Moment bounds for a ligand-centred triangle of ions of spin 1/2, 1 and 1, with an extra electron

The cluster has seven orbitals and 10 electrons, with model parameters in eV:
- ion A: orbital d₁ at ε = 0; U = 4
- ions B and C: orbitals d₁ and d₂ at ε = −2.4; U = 4, J = 0.8
- ligand L: orbitals x and y at ε = 0; no interaction
Each atom has Σ εᵢnᵢ + U Σ nᵢ↑nᵢ↓, plus Kanamori's (U − 5J/2)nᵢnⱼ − 2J Sᵢ·Sⱼ + J(c†ᵢ↑c†ᵢ↓cⱼ↓cⱼ↑ + h.c.) for each pair of its orbitals. The hopping −t Σσ (c†ᵢσ cⱼσ + h.c.) has t = 1.5 for A(d₁)–L(x); t = −0.75 for B(d₁)–L(x) and C(d₁)–L(x); t = 1.3 for B(d₁)–L(y); t = −1.3 for C(d₁)–L(y).

E(S) is this finite model's lowest energy with total spin S, measured from −2.4 eV, the rounded minimum without hopping. Do high-degree operators on single atoms or bilinears between atoms give the better lower bound?

Bounds are rounded outwards (lower ones down, upper ones up). Gaps and percentages come from the printed numbers, and those marked ≤ are rounded up.

Writing n(s) for n electrons with spin s, the interacting atoms have these lowest energies at and near their fillings:
- A: 0(0) at 0; 1(1/2) at 0; 2(0) at 4
- B and C: 1(1/2) at −2.4; 2(0) at −1.6; 2(1) at −3.2; 3(1/2) at 0.8; 4(0) at 6.4

Without hopping, a lowest state has 1(1/2) on A, 2(1) on B, 3(1/2) on C and 4(0) on L, at −3.2 + 0.8. With it, numerical eigenvectors give E(0) ≤ −1.4745, E(1) ≤ −1.4966 and E(2) ≤ −1.4323. For certified lower bounds we minimize ⟨H⟩ over symmetric moments that make ⟨X†Y⟩ positive semidefinite for X and Y in one list for the whole cluster, in a state annihilated by Σnᵢ − 10, by the total Sᶻ − S and S⁺, and by operators that lead to an impossible sector. The list always has 1, c, c† and the bilinears within each atom.

One route adds the bilinears between atoms, which gives the D, Q and G conditions. The other makes each interacting atom's density matrix positive, and adds the spin-½ parts of its cubic operators c†cc and quintic ones c†c†ccc, with adjoints, in which just one orbital, a hopping one, appears an odd number of times. For example, with B's orbitals numbered in order, the commutator of c₁↑ with that atom's energy is −2.4c₁↑ + 4n₁↓c₁↑ + 1.6n₂↑c₁↑ + 2.4n₂↓c₁↑ − 0.8S⁻₂c₁↓ + 0.8c†₁↓c₂↓c₂↑. Spin dressing adds Sᶻc↑ + S⁻c↓, with an ion's spin and another atom's hopping electron.

constraints | moments for each S | seconds | E(0) ≥ | E(1) ≥ | E(2) ≥ | gap/|E(1)|
atomic density matrices | 110, 221, 221 | 0.3 | −2.534 | −2.149 | −1.4324 | 44%
those + cubic | 170, 341, 341 | 1.1 | −1.833 | −1.790 | −1.4324 | 20%
those + cubic + quintic | 258, 517, 517 | 1.7 | −1.780 | −1.725 | −1.4324 | 15%
DQG | 287, 697, 697 | 2.4 | −1.736 | −1.692 | −1.4324 | 13%
DQG + atomic density matrices | 293, 707, 707 | 4.3 | −1.643 | −1.603 | −1.4324 | 7.1%
both routes | 405, 931, 931 | 8.4 | −1.618 | −1.5838 | −1.4324 | 5.8%
both + spin dressing | 601, 1353, 1353 | 25 | −1.5696 | −1.5355 | −1.4324 | 2.6%

For the triplet, which hopping takes down to −1.50 eV, the two routes do about equally well. The trial states put the singlet 22.1 meV above the triplet, but the best bracket on E(0) is 95.1 meV wide, so the table doesn't prove that order. These are some uncertified optimal moments for S = 1, each rounded on its own, where a hop is Σσ (c†c + h.c.).

mean of | first row | with cubic | DQG | last row | trial state, symmetrized
electrons in A(d₁) | 1.394 | 1.181 | 1.151 | 1.167 | 1.153
electrons in B(d₁) | 1.000 | 1.156 | 1.200 | 1.116 | 1.136
electrons in B(d₂) | 1.500 | 1.444 | 1.354 | 1.456 | 1.000
electrons in C(d₁) | 1.000 | 1.156 | 1.200 | 1.116 | 1.026
electrons in C(d₂) | 1.500 | 1.444 | 1.354 | 1.456 | 1.994
electrons in L(x) | 1.862 | 1.805 | 1.835 | 1.819 | 1.834
electrons in L(y) | 1.742 | 1.815 | 1.905 | 1.871 | 1.856
spin squared on A | 0.454 | 0.607 | 0.630 | 0.616 | 0.629
spin squared on B | 1.374 | 1.224 | 1.262 | 1.263 | 1.828
spin squared on C | 1.374 | 1.224 | 1.262 | 1.263 | 0.665
hop A(d₁)–L(x) | 0.577 | 0.755 | 0.677 | 0.696 | 0.679
hop B(d₁)–L(x) | −0.288 | −0.394 | −0.347 | −0.407 | −0.265
hop B(d₁)–L(y) | 0.936 | 0.638 | 0.393 | 0.490 | 0.566
hop C(d₁)–L(x) | −0.288 | −0.394 | −0.347 | −0.407 | −0.442
spin product of A and B | 0.047 | −0.158 | −0.356 | −0.315 | 0.170

Scaling every hopping changes the comparison as follows, leaving out S = 2 (within 1 meV throughout).

S | factor | E(S) ≤ | with cubic | gap | DQG | gap
0 | 0.25 | −0.0952 | −0.1223 | 28% | −0.481 | 405%
0 | 0.5 | −0.3784 | −0.482 | 27% | −0.733 | 94%
0 | 2 | −6.5151 | −6.826 | 4.8% | −6.5277 | 0.19%
0 | 4 | −20.16224 | −20.326 | 0.81% | −20.16310 | ≤0.01%
1 | 0.25 | −0.0964 | −0.1190 | 23% | −0.480 | 398%
1 | 0.5 | −0.3786 | −0.4686 | 24% | −0.723 | 91%
1 | 2 | −5.4999 | −5.981 | 8.7% | −5.5165 | 0.30%
1 | 4 | −15.6838 | −16.176 | 3.1% | −15.6872 | 0.022%